A sum of squares for two coupled anharmonic coordinates

(a) A particle in two dimensions has H = −∇² + V with V = x⁴ + x²y²/4 + 4y² (ħ²/2m = 1). E₀ is its lowest energy. Enclose E₀ between a sum of squares and a Gaussian.
(b) As in (a), with V = 4x⁴ + x²y²/4 + 4y².

Bounds are rounded outwards (lower ones down, upper ones up). Gaps and percentages come from the rounded numbers as printed.

(a) For any real vector field W, H = ΣAᵢ†Aᵢ + U with Aᵢ = ∂ᵢ + Wᵢ and U = V + div W − |W|². So E₀ ≥ min U.

W = (4x/3, 4y/3) has div W = 8/3 and |W|² = 16x²/9 + 16y²/9, so
  U = x⁴ + x²y²/4 − 16x²/9 + 20y²/9 + 8/3
    = (x² − 8/9)² + x²y²/4 + 20y²/9 + 152/81
and E₀ ≥ 152/81 > 1.876.

W = (x, 2y) has div W = 3 and |W|² = x² + 4y², so
  U = x⁴ + x²y²/4 − x² + 3
    = (x² − 1/2)² + x²y²/4 + 11/4
and E₀ ≥ 11/4 = 2.75.

Upper bound. Let ψ² be Gaussian with variances (α, β) and mean 0, so that its kinetic energy is 1/(4α) + 1/(4β). Here ⟨V⟩ = 3α² + αβ/4 + 4β. With α = 1/3 and β = 1/4, E₀ ≤ (3/4 + 1) + (1/3 + 1/48 + 1) = 149/48 < 3.105.

So 2.750 ≤ E₀ ≤ 3.105, a gap of 12% of the zero-point energy. Numerically (uncertified) E₀ ≈ 3.0826. On the same scale the lower bounds 1.876 and 2.750 miss it by 39% and 11%, and the upper by 0.73%.

(b) W = (2x, 2y) has div W = 4 and |W|² = 4x² + 4y², so
  U = 4x⁴ + x²y²/4 − 4x² + 4
    = 4(x² − 1/2)² + x²y²/4 + 3
and E₀ ≥ 3.

W = (3x/2, 2y) has div W = 7/2 and |W|² = 9x²/4 + 4y², so
  U = 4x⁴ + x²y²/4 − 9x²/4 + 7/2
    = 4(x² − 9/32)² + x²y²/4 + 815/256
and E₀ ≥ 815/256 > 3.18.

Upper bound. Here ⟨V⟩ = 12α² + αβ/4 + 4β. With α = 1/4 and β = 1/4, E₀ ≤ (1 + 1) + (3/4 + 1/64 + 1) = 241/64 < 3.77.

So 3.18 ≤ E₀ ≤ 3.77, a gap of 16% of the zero-point energy. Numerically (uncertified) E₀ ≈ 3.697. On the same scale the lower bounds 3.00 and 3.18 miss it by 19% and 14%, and the upper by 2.0%.